Second-order bounds on the C6–N7 π bond order in lumazine

Lumazine, C₆H₄N₄O₂, has the SMILES O=c1[nH]c(=O)c2nccnc2[nH]1, whose order numbers its heavy atoms. It is held planar, with these (y, z) in Å: O1 (1.13, −3.37), C2 (0.58, −2.29), N3 (−0.80, −2.13), C4 (−1.56, −0.94), O5 (−2.77, −0.97), C6 (−0.71, 0.28), N7 (−1.30, 1.48), C8 (−0.50, 2.54), C9 (0.90, 2.41), N10 (1.51, 1.23), C11 (0.69, 0.16), N12 (1.28, −1.09). Hydrogens lie on the outer bisectors, with N–H = 1.01 Å and C–H = 1.09 Å. Ĥ is the Coulomb Hamiltonian of 8 of its 14 valence π electrons (76 electrons in all are frozen) in 8 orbitals: π₄² π₅² π₆² π₇² of Hartree–Fock (RHF) in 6-31G, and the lowest 4 of the 5 virtual π combinations closest to the STO-3G space. Its rounded integrals define a finite-basis problem, not the continuum one. Energies are in Eh, with totals counted from E(RHF) = −596.821 Eh. The Fock levels are π₄ −0.508 (22% on N12), π₅ −0.465 (33% on N10), π₆ −0.440 (42% on N3), π₇ −0.369 (23% on C8), π₈ 0.098, π₉ 0.141 (36% on C11), π₁₀ 0.212 (29% on C2) and π₁₁ 0.281 (21% on C2). Percentages are uncertified weights of orbitals on atoms and, below, of vectors in excitations i → a of the RHF determinant (only the largest are listed).

ψ is the lowest of 1764 ¹A′ states (in Cs), and A is the C6–N7 π bond order, ½(u†v + v†u) summed over spin, for their atomic p_x orbitals u and v. Operators are projected on these states. Atomic orbitals are the valence STO-3G functions, projected on all valence π orbitals, inactive ones included, and Löwdin-orthogonalized. Enclose ⟨A⟩ in ψ with a width quadratic in the error of the trial states φ: configuration interaction with at most a given number of unpaired electrons, the seniority. A sharp floor under the second level may be used. Bounds are rounded outwards. Widths are taken from the printed bounds; other table entries, intermediate steps and diagnostics use unrounded values.

As exceptions, shares of the width and ratios quoted in the text come from the printed numbers. The bound s on the sine of φ's angle to ψ is rounded up.

The one-electron matrix of A has the rounded eigenvalues −0.333, 0 (×6), 0.326, and the frozen electrons add 0.332. Filling the unrounded ones from either end with 4 pairs gives A₋ = −0.34 ≤ A ≤ A₊ = 0.99. The second ¹A′ level (78% π₇ → π₈), rounded down, is β = 0.216. A verified Cholesky factorization of Ĥ − β plus a rank-one term proves that only ψ lies below it (this step needs the whole matrix, and is not timed below). Let E and a be the means in φ, r = (Ĥ − E)φ, σ = ‖r‖ and f = (A − a)φ. By Temple and Eckart, the sine of φ's angle to ψ is at most s = σ/√(σ² + (β − E)²).

For x ⊥ φ, subtracting [Ĥ, |x⟩⟨φ| − |φ⟩⟨x|] from A leaves ⟨A⟩ unchanged since ψ is an eigenstate (the hypervirial theorem). In φ, the mean becomes a′ = a − 2⟨r, x⟩ and the spread ρ = ‖f − Kx‖, where K is Ĥ − E projected off φ. Splitting ψ along and across φ then puts ⟨A⟩ between a′ ∓ 2sρ + s²(A∓ − a′ ∓ 2σ‖x‖), and solving Kx ≈ f removes the term linear in s.

Seniority 4 has E = −0.0562 and σ = 0.02572, so s = 0.02572/√(0.02572² + 0.2722²) ≈ 0.0941. It has a = 0.6133, ‖f‖ = 0.3314 and ⟨r, f⟩ = 3.30×10⁻⁵. On f, K has mean 0.41160 and root mean square 0.45705, so the best multiple is x = (0.41160/0.45705²) f = 1.97 f, with ρ = 0.3314×√(1 − (0.41160/0.45705)²) ≈ 0.144. With x minimizing ρ among m vectors f, Kf, …:
m | ms | ρ | ‖x‖ | a′ | 2sρ | lower | upper
0 | – | 0.331 | 0 | 0.6133 | 0.0623 | 0.54 | 0.68
1 | 7 | 0.144 | 0.653 | 0.6132 | 0.0271 | 0.577 | 0.644
2 | 13 | 0.0675 | 0.882 | 0.6124 | 0.0127 | 0.590 | 0.629
4 | 19 | 0.0225 | 0.971 | 0.6130 | 0.00423 | 0.599 | 0.622
8 | 27 | 0.00228 | 0.990 | 0.6129 | 0.000429 | 0.603 | 0.618
16 | 40 | 1.91×10⁻⁵ | 0.990 | 0.6129 | 3.59×10⁻⁶ | 0.604 | 0.617

At m = 8 the bounds are 0.6129 − 0.000429 − 0.00885×(0.953 + 0.051) and 0.6129 + 0.000429 + 0.00885×(0.377 + 0.051). The two terms in ρ are then 5.7% of the width, against 89% at m = 0. The last x is 47% π₇ → π₈, 19% π₅ → π₉ and 5.4% π₇ → π₉, and its largest contributions to a′ − a are 0.00014 (π₄ π₆ π₇ → π₈ π₁₀ π₁₁), −9.9×10⁻⁵ (π₄ π₅ π₇ → π₈ π₉ π₁₁) and −9.3×10⁻⁵ (π₅ π₆ π₇ → π₉ π₁₀ π₁₁).

Diagonalization gives 0.6128, from which these errors are counted. Each row uses the first m within 15% of its best width (before clipping to A's range), and the last column divides its width by 0.0130, the distance from RHF's 0.6258 to the uncertified true 0.6128 (A₋ or A₊ marks a bound no better than that):
φ | dimension | σ | s | error of a | of the last a′ | width at m = 0 | m used | lower | upper | relative width
RHF | 1 | 0.214 | 0.704 | 0.013 | 0.017 | 1.3 | 2 | −0.2 | A₊ | 92
seniority 0 | 70 | 0.179 | 0.607 | 0.0087 | 0.011 | 1.1 | 4 | 0.10 | 0.93 | 64
seniority 2 | 630 | 0.142 | 0.495 | 0.0056 | 0.0049 | 0.90 | 4 | 0.29 | 0.80 | 39
seniority 4 | 1470 | 0.0257 | 0.0941 | 0.00048 | 8.4×10⁻⁵ | 0.14 | 8 | 0.603 | 0.618 | 1.2
seniority 6 | 1750 | 0.0116 | 0.0427 | 6.1×10⁻⁵ | 1.3×10⁻⁵ | 0.060 | 8 | 0.6109 | 0.6138 | 0.22

From seniority 0 to seniority 6, s falls 14-fold, the plain width 18-fold and the corrected one 290-fold. The RHF value, 0.62583, is first excluded by seniority 4, and seniority 6 proves that correlation in this space lowers ⟨A⟩ by 0.0120 to 0.0150. Of the uncertified shift, −0.0130, changes of occupation (chiefly π₄ −0.026, π₅ −0.048, π₇ −0.050, π₈ +0.056 and π₉ +0.050) supply −0.0142. The other 0.0012 is off-diagonal, A_pq times the density matrix, with its largest terms from π₇–π₈ (2×0.129×0.0108 ≈ 0.0028), π₇–π₉ (2×0.0521×(−0.0222) ≈ −0.0023) and π₄–π₇ (2×0.0876×0.0127 ≈ 0.0022).